Bose–Hubbard model on the two-leg ladder at fixed chemical potential: moment bootstrap

Each site of the infinite two-leg ladder holds any number of bosons, n = b†b. A site has 2 leg bonds and 1 rung bond.
H = −Σ_leg (b_i†b_j + h.c.) − ½ Σ_rung (b_i†b_j + h.c.) + 4 Σ n_i(n_i − 1) − 5 Σ n_i.
Bound e, the lowest energy per site over all particle numbers.

Bounds and proved ranges are rounded outwards (lower ends down, upper ends up). Gaps come from the rounded bounds.

For a first lower bound, dropping (b_i − b_j)†(b_i − b_j) ≥ 0 from every bond leaves 4n(n − 1) − (15/2)n on each site. For n = 0, 1, 2, … this convex function starts 0, −15/2, −7, 3/2, so e ≥ −15/2.

Trial states give the upper bounds −5.730 from a mean-field product with ⟨n⟩ = 1.27 and |⟨b⟩| = 0.92; −5.828 from a product of clusters of 4 sites; −5.824, −5.889, −5.909 and −5.912 from matrix-product states of bond dimension 2, 4, 8 and 12.

The bootstrap works with the moments of a large periodic lattice's ground state, which stays a ground state when averaged over the space group, complex conjugation and the global phase. Let 1 be a neighbour of site 0 across a leg bond and 2 be a neighbour across a rung bond, and average over the choices. Then
e = −5⟨n⟩ + 4⟨b†²b²⟩ − 2⟨b₀†b₁⟩ − ½⟨b₀†b₂⟩.
Minimizing this under constraints that the ground state obeys gives a lower bound. For any operators O, the matrix ⟨O†O′⟩ is positive (positivity), and ⟨[H, O]⟩ = 0 (stationarity). As no O can lower the energy, the matrix G(O, O′) = ½⟨O†[H, O′] + O′†[H, O]⟩ is positive too (stability). For example,
G(b, b) = 5⟨n⟩ − 8⟨b†²b²⟩ + 2⟨b₀†b₁⟩ + ½⟨b₀†b₂⟩
G(b†, b†) = −5 + 11⟨n⟩ + 8⟨b†²b²⟩ − 2⟨b₀†b₁⟩ − ½⟨b₀†b₂⟩
G(n, n) = 2⟨b₀†b₁⟩ + ½⟨b₀†b₂⟩
G(b², b²) = 2⟨b†²b²⟩ − 16⟨b†³b³⟩ + 4⟨b₀†²b₀b₁⟩ + ⟨b₀†²b₀b₂⟩
G(b†b², b†b²) = −3⟨b†²b²⟩ − 19⟨b†³b³⟩ − 8⟨b†⁴b⁴⟩ + 4⟨b₀†²b₀b₁⟩ + ⟨b₀†²b₀b₂⟩ + 2⟨b₀†³b₀²b₁⟩ + ½⟨b₀†³b₀²b₂⟩
G(b†², b†²) = −4 + 88⟨n⟩ + 94⟨b†²b²⟩ + 16⟨b†³b³⟩ − 8⟨b₀†b₁⟩ − 2⟨b₀†b₂⟩ − 4⟨b₀†²b₀b₁⟩ − ⟨b₀†²b₀b₂⟩
G(b, b†b²) = −3⟨b†²b²⟩ − 8⟨b†³b³⟩ + 2⟨b₀†²b₀b₁⟩ + ½⟨b₀†²b₀b₂⟩

The first rung is positivity for the operators 1, b₀², b₀³, and b, b† and n on site 0 and its 3 neighbours. Later rungs add stationarity and stability, which grow with the moments in use, and these groups of operators with their adjoints (not counting any that the first rung has):
hops (6 operators): b_i†b_j, n_j on bonds at site 0
far (48 operators): b within seven steps
two-step (14 operators): b_i†b_k for two-step paths that contain site 0
cubics (32 operators): b_i, n_i b_i, n_i b_j, b_i†b_j² on the hops' bonds
pairs (13 operators): b_i², b_i b_j there
quartics (19 operators): b_i†²b_i², b_i†²b_i b_j, n_i n_j there
integers: ⟨O†(n₀ − m)(n₀ − m − 1)O′⟩ is positive, for m = 0…3 and O of degree 2 or less
Each dual certificate is checked in interval arithmetic. Its residual is controlled by a priori bounds ⟨b†ᵏbᵏ⟩ ≤ 2.0, 1.9, 1.1, 0.70, … for k = 1, 2, …, which follow from G(bᵏ, bᵏ) ≥ 0.

Each row keeps the earlier constraints. Where there was a choice, the first column shows the gap that each candidate would leave, and the best was taken. Gaps to −5.912 are relative to the size of the best trial state's hopping energy, which is 2.24.
gap if added | added | moments | largest matrix | e ≥ | gap | seconds (other candidates excluded)
– | first rung | 11 | 5 | −8.266 | 105% | 0.03
– | stationarity and stability | 17 | 5 | −8.266 | 105% | 0.02
hops 23%, far 105%, two-step 66%, cubics 31%, pairs 105%, quartics 65%, integers 71% | hops | 67 | 11 | −6.434 | 23% | 0.04
far 23%, two-step 18%, cubics 17%, pairs 19%, quartics 12%, integers 23% | quartics | 157 | 30 | −6.172 | 12% | 0.1
far 12%, two-step 8.4%, cubics 11%, pairs 12%, integers 11% | two-step | 262 | 44 | −6.101 | 8.4% | 0.2
far 8.3%, cubics 8.1%, pairs 8.3%, integers 8.0% | integers | 277 | 44 | −6.091 | 8.0% | 0.3
far 7.9%, cubics 7.3%, pairs 7.9% | cubics | 414 | 44 | −6.076 | 7.3% | 0.6
far 5.4%, pairs 7.2% | far | 895 | 44 | −6.032 | 5.4% | 2
– | pairs | 895 | 44 | −6.032 | 5.4% | 3
The last rung has 133 stationarity equations. Its gap is 16% without stability, 11% without quartics, 9.0% without hops, 7.7% without cubics, 7.2% without far, 6.7% without two-step, 5.8% without integers, 5.5% without stationarity and still 5.4% without pairs.

Some optimal moments of the first and last rungs follow. They are uncertified, and quantities at an optimum use their unrounded values. Extremizing a moment on the last rung, with the energy held below the best trial state's, proves a range for it. A dash marks a first-rung moment that isn't in e.
moment | first rung | last rung | proved range
⟨n⟩ | 1.44 | 1.27 | 1.14 to 1.42
⟨b†²b²⟩ | 0.63 | 0.65 | 0.38 to 0.94
⟨b₀†b₁⟩ | 1.44 | 0.92 | 0.70 to 1.08
⟨b₀†b₂⟩ | 1.44 | 0.85 | 0.48 to 1.05
⟨n₀n₁⟩ | – | 1.53 | 1.21 to 1.90
⟨b†³b³⟩ | – | 0.07 | 0.01 to 0.14
At the last optimum, G(b, b†b²)² ≤ G(b, b) G(b†b², b†b²) reads 0.516² ≤ 3.44 × 1.02. The density is strictly between 1 and 2, which excludes a Mott insulator of integer filling. In all, −6.032 ≤ e ≤ −5.912. Fitted to the last rung's moments, the operator A ≈ b₀ + 1.76n₀b₀ − 0.78 Σ_leg b_j − 0.36 Σ_rung b_j + 0.13n₀ Σ_leg b_j + 0.093n₀ Σ_rung b_j − 0.5 Σ_leg n_j b_j − 0.18 Σ_rung n_j b_j has ⟨A†A⟩ = 0.0043 before rounding, against 1.3 for its first term alone, so its square is a nearly tight constraint.

With stationarity, stability, hops, quartics and two-step added, at other chemical potentials:
coefficient of Σ n | e ≥ | trial state's e | ⟨n⟩
−1 | −1.95 | −1.73 | 0.62 to 1.01
−3 | −3.81 | −3.63 | 0.83 to 1.21
−7 | −8.99 | −8.73 | 1.31 to 1.76
−9 | −12.40 | −12.11 | 1.56 to 2.02